Binary alloy on the triangular lattice, with V₁, V₂, V₃ and W

The infinite triangular lattice consists of the integer points (x, y), with metric R² = x² + xy + y². Each site has an occupation n = 0 or 1, and H = Σ V nᵢnⱼ + Σ W nᵢnⱼnₖ, counting each pair once, with couplings labelled by symmetry class. A solute atom has n = 1, and a host atom n = 0. W acts on every image of the equilateral triangle (0,0), (1,0), (0,1) (2 per site).

class | R² | example | pairs per site
1 | 1 | (0,0) to (1,0) | 3
2 | 3 | (0,0) to (1,1) | 3
3 | 4 | (0,0) to (2,0) | 3

Bound the least energy per site E₀ at each concentration θ from 0 to 1/2, for (V₁, V₂, V₃, W) = (20, 5, 2, 6), (5, 1, 2, −3) and (−10, 5, 5, 3).

With spatial averages θ = ⟨n⟩, P = ⟨nᵢnⱼ⟩ and T = ⟨nᵢnⱼnₖ⟩, the energy per site is E = 3V₁P₁ + 3V₂P₂ + 3V₃P₃ + 2WT. An inequality that holds in every state of a small cluster can be averaged over all the cluster's symmetry images. That makes it a linear constraint on these moments in any configuration, periodic or not. Below, a, b, c, … are the values on a cluster's sites, in order, and brackets give the classes of their pairs. Coexisting domains of two structures attain the chord between their points (θ, E). Kanamori's method proves a chord to be E₀ by writing E minus the chord as a sum of nonnegative terms.

For (20, 5, 2, 6), E = 60P₁ + 15P₂ + 6P₃ + 12T. A search of periodic cells suggests these structures, with moments (θ, P₁, P₂, P₃, T):
I: the pure host; (0, 0, 0, 0, 0); E = 0
II: solute atoms only where 2x − y ≡ 0 mod 7 (7-site √7×√7 cell); (1/7, 0, 0, 0, 0); E = 0
III: solute atoms only at (0,0), with periods (2,0), (0,2) (4-site 2×2 cell); (1/4, 0, 0, 1/4, 0); E = 3/2
IV: solute atoms only where x − y ≡ 0 mod 3 (3-site √3×√3 cell); (1/3, 0, 1/3, 0, 0); E = 5
V: solute atoms only at (0,0), (3,0), (1,1), (1,2), (3,2), (2,3), with periods (4,0), (0,4) (16-site 4×4 cell); (3/8, 1/16, 3/16, 1/8, 0); E = 117/16
VI: solute atoms only where x − y ≡ 0, 2 mod 5 (5-site cell); (2/5, 1/15, 4/15, 2/15, 0); E = 44/5
VII: solute atoms only where y ≡ 0 mod 2 (2-site cell); (1/2, 1/6, 1/6, 1/2, 0); E = 31/2

Chord I–II is exact, as E = 60P₁ + 15P₂ + 6P₃ + 12T ≥ 0.
On the centred hexagon a (1,0), b (2,0), c (0,1), d (1,1), e (2,1), f (0,2), g (1,2) [ab, ac, ad, bd, be, cd, cf, de, df, dg, eg, fg in class 1; ae, af, bc, bg, cg, ef in 2; ag, bf, ce in 3], the integer N = a+b+c+d+e+f+g has ⟨N⟩ = 7θ and ⟨N²⟩ = 7θ + 24P₁ + 12P₂ + 6P₃, so (N−1)(N−2) ≥ 0 gives L₁ = 1 − 7θ + 12P₁ + 6P₂ + 3P₃ ≥ 0.
Chord II–III is exact, as E − (14θ − 2) = 2L₁ + 36P₁ + 3P₂ + 12T ≥ 0.
On the rhombus a (0,0), b (1,0), c (0,1), d (1,1) [ab, ac, bc, bd, cd in 1; ad in 2], N = a+b+c+d has ⟨N⟩ = 4θ and ⟨N²⟩ = 4θ + 10P₁ + 2P₂, so (N−1)(N−2) ≥ 0 gives L₂ = 1 − 4θ + 5P₁ + P₂ ≥ 0.
On a (0,0), b (1,0), c (2,0), d (0,1), e (1,1) [ab, ad, bc, bd, be, ce, de in 1; ae, cd in 2; ac in 3], N = a+b+c+d+e has ⟨N⟩ = 5θ and ⟨N²⟩ = 5θ + 14P₁ + 4P₂ + 2P₃, so (N−1)(N−2) ≥ 0 gives L₃ = 1 − 5θ + 7P₁ + 2P₂ + P₃ ≥ 0.
Chord III–IV is exact, as E − (42θ − 9) = 3L₂ + 6L₃ + 3P₁ + 12T ≥ 0.
On a (0,0), b (1,0), c (2,0), d (0,1), e (1,1), f (0,2) [ab, ad, bc, bd, be, ce, de, df, ef in 1; ae, bf, cd in 2; ac, af, cf in 3], N = a+b+c+d+e+f has ⟨N⟩ = 6θ and ⟨N²⟩ = 6θ + 18P₁ + 6P₂ + 6P₃, so (N−2)(N−3) ≥ 0 gives L₄ = 1 − 4θ + 3P₁ + P₂ + P₃ ≥ 0.
On a (1,−1), b (0,0), c (1,0), d (2,0), e (0,1), f (1,1) [ab, ac, bc, be, cd, ce, cf, df, ef in 1; ad, ae, bf, de in 2; af, bd in 3], N = a+b+2c+d+e+f has ⟨N⟩ = 7θ and ⟨N²⟩ = 9θ + 28P₁ + 8P₂ + 4P₃, so (N−2)(N−3) ≥ 0 gives L₅ = 3 − 13θ + 14P₁ + 4P₂ + 2P₃ ≥ 0.
Chord IV–V is exact, as E − ((111/2)θ − 27/2) = 6L₂ + 3L₄ + (3/2)L₅ + 12T ≥ 0.
On the sites of L₁, N = a+b+c+2d+e+f+g has ⟨N⟩ = 8θ and ⟨N²⟩ = 10θ + 36P₁ + 12P₂ + 6P₃, so (N−3)(N−4) ≥ 0 gives L₆ = 6 − 23θ + 18P₁ + 6P₂ + 3P₃ ≥ 0.
Chord V–VI is exact, as E − ((119/2)θ − 15) = (15/2)L₂ + (9/2)L₄ + (1/2)L₆ + 12T ≥ 0.
On (0,0), (1,0), (0,1) [all pairs in class 1], (a+b+c−1)(a+b+c−2) ≥ 0 gives L₇ = 1 − 3θ + 3P₁ ≥ 0.
Chord VI–VII is exact, as E − (67θ − 18) = 3L₂ + 2L₆ + 3L₇ + 12T ≥ 0.

The formation energies E − 93θ are −93/7 (II), −87/4 (III), −26 (IV), −441/16 (V), −142/5 (VI) and −31 (VII). A linear program at fixed θ also bounds E₀, starting from the range that the one-site moment leaves each term alone (Fréchet's inequalities). The table gives its bound at the θ of II, III, IV, V, VI and VII as larger clusters are admitted, and the worst gap there, relative to the 25/4 by which VII beats a random arrangement with the same θ, which has E = 87/4.

θ | 1/7 | 1/4 | 1/3 | 3/8 | 2/5 | 1/2 | gap
each term alone (Fréchet) | 0 | 0 | 0 | 0 | 0 | 0 | 248%
plus L on ≤ 3 sites | 0 | 0 | 0 | 5/2 | 4 | 10 | 88%
plus L on ≤ 4 sites | 0 | 0 | 4 | 6 | 36/5 | 12 | 56%
plus L on ≤ 5 sites | 0 | 3/2 | 5 | 55/8 | 8 | 25/2 | 48%
plus L on ≤ 6 sites | 0 | 3/2 | 5 | 117/16 | 87/10 | 72/5 | 18%
plus L on ≤ 7 sites | 0 | 3/2 | 5 | 117/16 | 44/5 | 31/2 | 0

For (5, 1, 2, −3), E = 15P₁ + 3P₂ + 6P₃ − 6T. The candidates are:
I: θ = 0, E = 0
II: θ = 1/7, E = 0
VIII: solute atoms only where x − y ≡ 0 mod 5 (5-site cell); (1/5, 0, 1/15, 0, 0); E = 1/5
IV: θ = 1/3, E = 1
IX: solute atoms only where 2x − y ≡ 0, 1, 3, 4 mod 8 (8-site cell); (1/2, 5/24, 1/4, 1/6, 1/8); E = 33/8

On (0,0), (1,0), (0,1) [all pairs in class 1; abc in T], ⟨ab(1−c) + ac(1−b) + bc(1−a)⟩ = 3P₁ − 3T, so L₈ = P₁ − T ≥ 0.
Chord I–II is exact, as E = 6L₈ + 9P₁ + 3P₂ + 6P₃ ≥ 0.
Chord II–VIII is exact, as E − ((7/2)θ − 1/2) = (1/2)L₁ + 6L₈ + 3P₁ + (9/2)P₃ ≥ 0.
On the sites of L₄, N = a+b+c+d+e+f has ⟨N⟩ = 6θ and ⟨N²⟩ = 6θ + 18P₁ + 6P₂ + 6P₃, so (N−1)(N−2) ≥ 0 gives L₉ = 1 − 6θ + 9P₁ + 3P₂ + 3P₃ ≥ 0.
Chord VIII–IV is exact, as E − (6θ − 1) = 6L₈ + L₉ + 3P₃ ≥ 0.
On (0,0), (2,0), (0,2) [all pairs in class 3], (a+b+c−1)(a+b+c−2) ≥ 0 gives L₁₀ = 1 − 3θ + 3P₃ ≥ 0.
On the sites of L₈, L₁₁ = ⟨(1−a)(1−b)(1−c)⟩ = 1 − 3θ + 3P₁ − T ≥ 0.
On the rhombus a (0,0), b (1,0), c (0,1), d (1,1) [ab, ac, bc, bd, cd in 1; ad in 2; abc, bcd in T], L₁₂ = ⟨abd(1−c) + acd(1−b) + bc(1−a)(1−d) + (1−a)(1−b)(1−c)(1−d)⟩ = 1 − 4θ + 6P₁ + P₂ − 4T ≥ 0.
On a (0,0), b (1,0), c (2,0), d (0,1), e (1,1), f (0,2), add these lines, whose means follow the arrows:
  −2(b + d + e) − 3(a + c + f) → −15θ
  ab + ad + bc + bd + be + ce + de + df + ef → 9P₁
  ae + bf + cd → 3P₂
  2(ac + af + cf) → 6P₃
  −bde → −T
Over 2⁶ states the least sum is −4, so L₁₃ = 4 − 15θ + 9P₁ + 3P₂ + 6P₃ − T ≥ 0.
Chord IV–IX is exact, as E − ((75/4)θ − 21/4) = (3/4)L₁₀ + (7/8)L₁₁ + (9/8)L₁₂ + (5/8)L₁₃ ≥ 0.
The formation energies E − 18θ are −18/7 (II), −17/5 (VIII), −5 (IV) and −39/8 (IX).

For (−10, 5, 5, 3), E = −30P₁ + 15P₂ + 15P₃ + 6T. The candidates are:
I: θ = 0, E = 0
X: solute atoms only where 3x − y ≡ 0, 1, 4, 5 mod 14 (14-site cell); (2/7, 5/42, 1/42, 0, 1/14); E = −39/14
XI: solute atoms only where y ≡ 0, 1 mod 4 (4-site cell); (1/2, 1/3, 1/6, 1/6, 1/4); E = −7/2

On the centred triangle a (1,−1), b (−1,0), c (0,0), d (0,1) [ac, bc, cd in 1; ab, ad, bd in 2], N = a+b−c+d has ⟨N⟩ = 2θ and ⟨N²⟩ = 4θ − 6P₁ + 6P₂, so N(N−1) ≥ 0 gives L₁₄ = θ − 3P₁ + 3P₂ ≥ 0.
On a (0,−1), b (−1,0), c (0,0), d (1,0), e (0,1), add:
  c → θ
  −(ac + bc + cd + ce) → −4P₁
  ad + be → 2P₂
  ae + bd → 2P₃
  abc + cde → 2T
Over 2⁵ states the least sum is 0, so L₁₅ = θ − 4P₁ + 2P₂ + 2P₃ + 2T ≥ 0.
On a (0,−1), b (2,−1), c (−1,0), d (0,0), e (1,0), f (2,0), g (0,1), k (−1,2), l (0,2), add:
  d + e + g → 3θ
  −(ad + be + cd + de + dg + ef + eg + gk + gl) → −9P₁
  ab + ag + bg + ce + ck + df + dl + ek + fl → 9P₃
  acd + bef + gkl → 3T
Over 2⁹ states the least sum is 0, so L₁₆ = θ − 3P₁ + 3P₃ + T ≥ 0.
Chord I–X is exact, as E + (39/4)θ = (9/2)L₁₄ + (3/4)L₁₅ + (9/2)L₁₆ ≥ 0.
On a (0,0), b (1,0), c (2,0), d (0,1), e (1,1), f (2,1), g (0,2), k (1,2), l (2,2), add:
  2(b + d + e + f + k) → 10θ
  −(bd + ce + eg + fk) − 2(ab + ad + bc + be + cf + de + dg + ef + ek + fl + gk + kl) → −28P₁
  ae + bf + dk + el → 4P₂
  2(ac + ag + cg + cl + gl) → 10P₃
  abd + bce + bde + cef + deg + efk + egk + fkl → 8T
Over 2⁹ states the least sum is 0, so L₁₇ = 5θ − 14P₁ + 2P₂ + 5P₃ + 4T ≥ 0.
On a (0,−1), b (1,−1), c (−1,0), d (0,0), e (1,0), f (2,0), g (−1,1), k (0,1), l (0,2), add:
  2d + a + c + e + k − (b + f + g + l) → 2θ
  −(ab + ac + be + cg + ef + ek + gk + kl) − 2(ad + cd + de + dk) → −16P₁
  2(ae + bf + ck + gl) + ag + bc + bk + eg → 12P₂
  2fl + bg + df + dl → 5P₃
  bl + fg − (af + cl) → 0, in a further class 4, with R² = 7
  acd + dek → 2T
Over 2⁹ states the least sum is −1, so L₁₈ = 1 + 2θ − 16P₁ + 12P₂ + 5P₃ + 2T ≥ 0.
On a (2,−1), b (0,0), c (1,0), d (2,0), e (3,0), f (0,1), g (1,1), k (2,1), l (0,2), m (1,2), add:
  2(c + d + g) − (b + e + f + k + l + m) − 4a → −4θ
  −2(ac + ad + bc + bf + cd + cg + de + dg + ek + fg + gk + gl + gm) → −26P₁
  3(ab + ae + fm + kl) + 2(ag + bg + eg) → 18P₂
  3(af + ak + bl + em) + 2(bd + ce + cm + dl + fk) → 22P₃
  al + am + bk + ef − 2(bm + el) → 0, in class 4
  2acd → 2T
Over 2¹⁰ states the least sum is −4, so L₁₉ = 2 − 2θ − 13P₁ + 9P₂ + 11P₃ + T ≥ 0.
On a (0,−1), b (1,−1), c (−1,0), d (0,0), e (1,0), f (2,0), g (−1,1), k (0,1), l (1,1), m (0,2), add:
  2d + e + k − (f + m) − 2(b + g) → −2θ
  −(ad + be + cd + ef + ek + el + gk + kl + km) − 2(de + dk) → −13P₁
  2(ae + bf + ck + gm) + ag + bc + bk + eg → 12P₂
  2(bg + fm) + bl + df + dm + gl → 8P₃
  bm + fg − (af + cm) → 0, in class 4
  dek + ekl − (abd + cdg) → 0
Over 2¹⁰ states the least sum is −2, so L₂₀ = 2 − 2θ − 13P₁ + 12P₂ + 8P₃ ≥ 0.
On a cluster of 10 sites, optimized weights (not listed), checked on all 2¹⁰ states, give L₂₁ = 4 − 2θ − 36P₁ + 22P₂ + 23P₃ + 9T ≥ 0.
Chord X–XI is not proved: E − (−(10/3)θ − 1951/939) = (698/939)L₁₇ + (407/939)L₁₈ + (121/313)L₁₉ + (13/313)L₂₀ + (185/939)L₂₁ ≥ 0 falls 153/626 short, at moments (105/313, 464/2817, 154/2817, 55/2817, 33/313) for which no structure was found.
The formation energies E − 6θ are −9/2 (X) and −13/2 (XI). At θ = 1/2 the linear program's bound, with Fréchet's inequalities always kept, drops from −57/16 to −251/68 without L₁₀, −417/92 without L₁₇, −191/52 without L₁₈ and −485/136 without L₂₁. No other single L matters there.

The searches whose results were kept took 1 s.